Order of two Bloch levels at k = (1/2, 0, 1/2) in a body-centred orthorhombic lattice with space group I222

A particle in the infinite continuum has H = −∇² + V, with

V = −0.4 C₁ − 0.4 C₂ − 0.6 C₃
C₁ = cos y cos z
C₂ = cos x cos y
C₃ = sin x sin y sin 2z

The coordinates are the phases bᵢ·r of the conventional cell's reciprocal basis, so ∇² = ∂x² + 1.5∂y² + 0.5∂z², with energies in units of ħ²b₁²/2m. Reciprocal vectors G = (h, j, l) have integer entries with h + j + l even, and |G|² = h² + 1.5j² + 0.5l².

At Bloch vector k = (1/2, 0, 1/2), sector A is even under (x, y, z) → (−x, y, −z). Sector B is odd under (−x, y, −z). Bound their lowest levels, E_A and E_B, and Δ = E_B − E_A.

Bounds are rounded outwards (lower ones down, upper ones up), and each term in a sum's upper bound is rounded up. Percentages and bounds on Δ come from the printed numbers.

Term by term V ≥ −(0.4×1 + 0.4×1 + 0.6×1) = −1.4, and subdividing the cell proves V ≥ v = −0.801.

Sector A has symmetrized waves of kinetic energy 0.375, 1.375, 1.875, …, of which eight are needed.

function | kinetic energy t | mean square
f₁ = cos(x/2 + z/2) | 0.375 | 1/2
f₂ = cos(x/2 − z/2) cos y | 1.875 | 1/4
f₃ = cos(x/2 + 3z/2) cos y | 2.875 | 1/4
f₄ = cos(x/2 + 3z/2) sin y | 2.875 | 1/4
f₅ = cos(3x/2 + z/2) cos y | 3.875 | 1/4
f₆ = cos(3x/2 − 3z/2) sin y | 4.875 | 1/4
f₇ = cos(x/2 − 5z/2) sin y | 4.875 | 1/4
f₈ = cos(3x/2 + 5z/2) sin y | 6.875 | 1/4

C₁f₁ = (1/2) f₂ + (1/2) f₃
C₂f₁ = (1/2) f₂ + (1/2) f₅
C₃f₁ = −(1/4) f₄ + (1/4) f₆ + (1/4) f₇ − (1/4) f₈
Vf₁ = −0.4 f₂ − 0.2 f₃ + 0.15 f₄ − 0.2 f₅ − 0.15 f₆ − 0.15 f₇ + 0.15 f₈

So f₁ has energy θ = 0.375, and squared couplings (after normalization) w₂ = 0.4²/2 = 0.08, w₃ = 0.2²/2 = 0.02, w₄ = 0.15²/2 = 0.01125, w₅ = 0.2²/2 = 0.02, w₆ = 0.15²/2 = 0.01125, w₇ = 0.15²/2 = 0.01125 and w₈ = 0.15²/2 = 0.01125. Orthogonal to f₁, H ≥ t + v ≥ 1.375 − 0.801 = 0.574. By the Schur complement, any E below 0.574 with Σ w/(t + v − E) ≤ θ − E is a lower bound. At E = 0.24 the sum is 0.08/0.834 + 0.03125/1.834 + 0.02/2.834 + 0.0225/3.834 + 0.01125/5.834 ≤ 0.096 + 0.018 + 0.008 + 0.006 + 0.002 = 0.130, and θ − E = 0.135, so E_A ≥ 0.24. Temple's inequality, with variance Σw = 0.165 and the second level at least 0.574, gives 0.375 − 0.165/0.199 ≥ −0.46. V averages 0 in f₂, so f₁ + u f₂ has energy (0.375 − 0.4 u + 0.9375 u²)/(1 + 0.5 u²), and u = 0.26 gives E_A ≤ 0.33.

Sector B starts at t = 0.375, 1.375, 1.875, …, of which eight are needed.

function | t | mean square
g₁ = sin(x/2 + z/2) | 0.375 | 1/2
g₂ = sin(x/2 − z/2) cos y | 1.875 | 1/4
g₃ = sin(x/2 + 3z/2) sin y | 2.875 | 1/4
g₄ = sin(x/2 + 3z/2) cos y | 2.875 | 1/4
g₅ = sin(3x/2 + z/2) cos y | 3.875 | 1/4
g₆ = sin(3x/2 − 3z/2) sin y | 4.875 | 1/4
g₇ = sin(x/2 − 5z/2) sin y | 4.875 | 1/4
g₈ = sin(3x/2 + 5z/2) sin y | 6.875 | 1/4

C₁g₁ = (1/2) g₂ + (1/2) g₄
C₂g₁ = −(1/2) g₂ + (1/2) g₅
C₃g₁ = (1/4) g₃ + (1/4) g₆ − (1/4) g₇ − (1/4) g₈
Vg₁ = −0.15 g₃ − 0.2 g₄ − 0.2 g₅ − 0.15 g₆ + 0.15 g₇ + 0.15 g₈

Here θ = 0.375, and w₃ = 0.15²/2 = 0.01125, w₄ = 0.2²/2 = 0.02, w₅ = 0.2²/2 = 0.02, w₆ = 0.15²/2 = 0.01125, w₇ = 0.15²/2 = 0.01125 and w₈ = 0.15²/2 = 0.01125. E must stay below 1.375 − 0.801 = 0.574. At E = 0.341 the sum is 0.03125/1.733 + 0.02/2.733 + 0.0225/3.733 + 0.01125/5.733 ≤ 0.0181 + 0.0074 + 0.0061 + 0.0020 = 0.0336, and θ − E = 0.034, so E_B ≥ 0.341. Temple's inequality, with variance Σw = 0.085, gives 0.375 − 0.085/0.199 ≥ −0.053. V averages 0 in g₄, so g₁ + u g₄ has energy (0.375 − 0.2 u + 1.4375 u²)/(1 + 0.5 u²), and u = 0.08 gives E_B ≤ 0.368.

So far 0.011 ≤ Δ ≤ 0.128, which already puts A lower. Now let P project on a sector's n functions of least kinetic energy, listed above or not. Ritz's upper bound ignores the rest. Schur's lower bound keeps the couplings to them, but lowers V to −0.801 among them. Aronszajn's lowers W = V + 0.801 ≥ 0 to WP(PWP)⁻¹PW, and also bounds the second level, which Temple's inequality needs.

sector | n | Ritz (upper) | Schur | Aronszajn | Temple | (upper − best lower)/splitting | time
A | 1 | 0.38 | 0.24 | 0.26 | −0.46 | 231% | 3 ms
A | 4 | 0.323 | 0.289 | 0.291 | 0.232 | 61% | 2 ms
A | 9 | 0.311 | 0.295 | 0.295 | 0.253 | 31% | 3 ms
A | 20 | 0.2999 | 0.2976 | 0.2976 | 0.2864 | 4.4% | 5 ms
A | 44 | 0.297943 | 0.297890 | 0.297891 | 0.297371 | 0.10% | 9 ms
A | 99 | 0.29789436 | 0.29789415 | 0.29789415 | 0.29789040 | 0.00040% | 24 ms
B | 1 | 0.375 | 0.341 | 0.342 | −0.053 | 63% | 4 ms
B | 4 | 0.375 | 0.341 | 0.343 | 0.280 | 61% | 5 ms
B | 9 | 0.363 | 0.346 | 0.347 | 0.303 | 31% | 4 ms
B | 20 | 0.3518 | 0.3496 | 0.3497 | 0.3391 | 4.0% | 6 ms
B | 44 | 0.349963 | 0.349942 | 0.349942 | 0.349700 | 0.040% | 9 ms
B | 99 | 0.34994338 | 0.34994328 | 0.34994328 | 0.34994130 | 0.00019% | 25 ms

Hence 0.05204892 ≤ Δ ≤ 0.05204923, and A is lower. Among all the levels at this k (uncertified), E_A is band 1 and E_B is band 2.

First-order perturbation theory gives Δ = 0, missing the splitting. Second order gives 0.375 − 0.08/1.5 − 0.03125/2.5 − 0.02/3.5 − 0.0225/4.5 − 0.01125/6.5 ≈ 0.296722 for A, which is provably too low, by about 2.3% of |Δ|. For B it gives 0.375 − 0.03125/2.5 − 0.02/3.5 − 0.0225/4.5 − 0.01125/6.5 ≈ 0.350055, which is provably too high, by about 0.21% of |Δ|.

Against E_B ≈ 0.34994, at n = 9 the Ritz value, 0.36245, is 0.01251 too high and the Schur bound, 0.34698, is 0.00296 too low. The omitted part of the state has mean kinetic energy 4.5 and mean potential −0.02 (uncertified), where the bound assumes −0.801. Giving every omitted function the least of their kinetic energies, 3.875, makes the Schur bound 0.34256, which multiplies its error by 2.5. Using the floor −1.4 instead makes the Schur bound 0.34350, which multiplies its error by 2.2.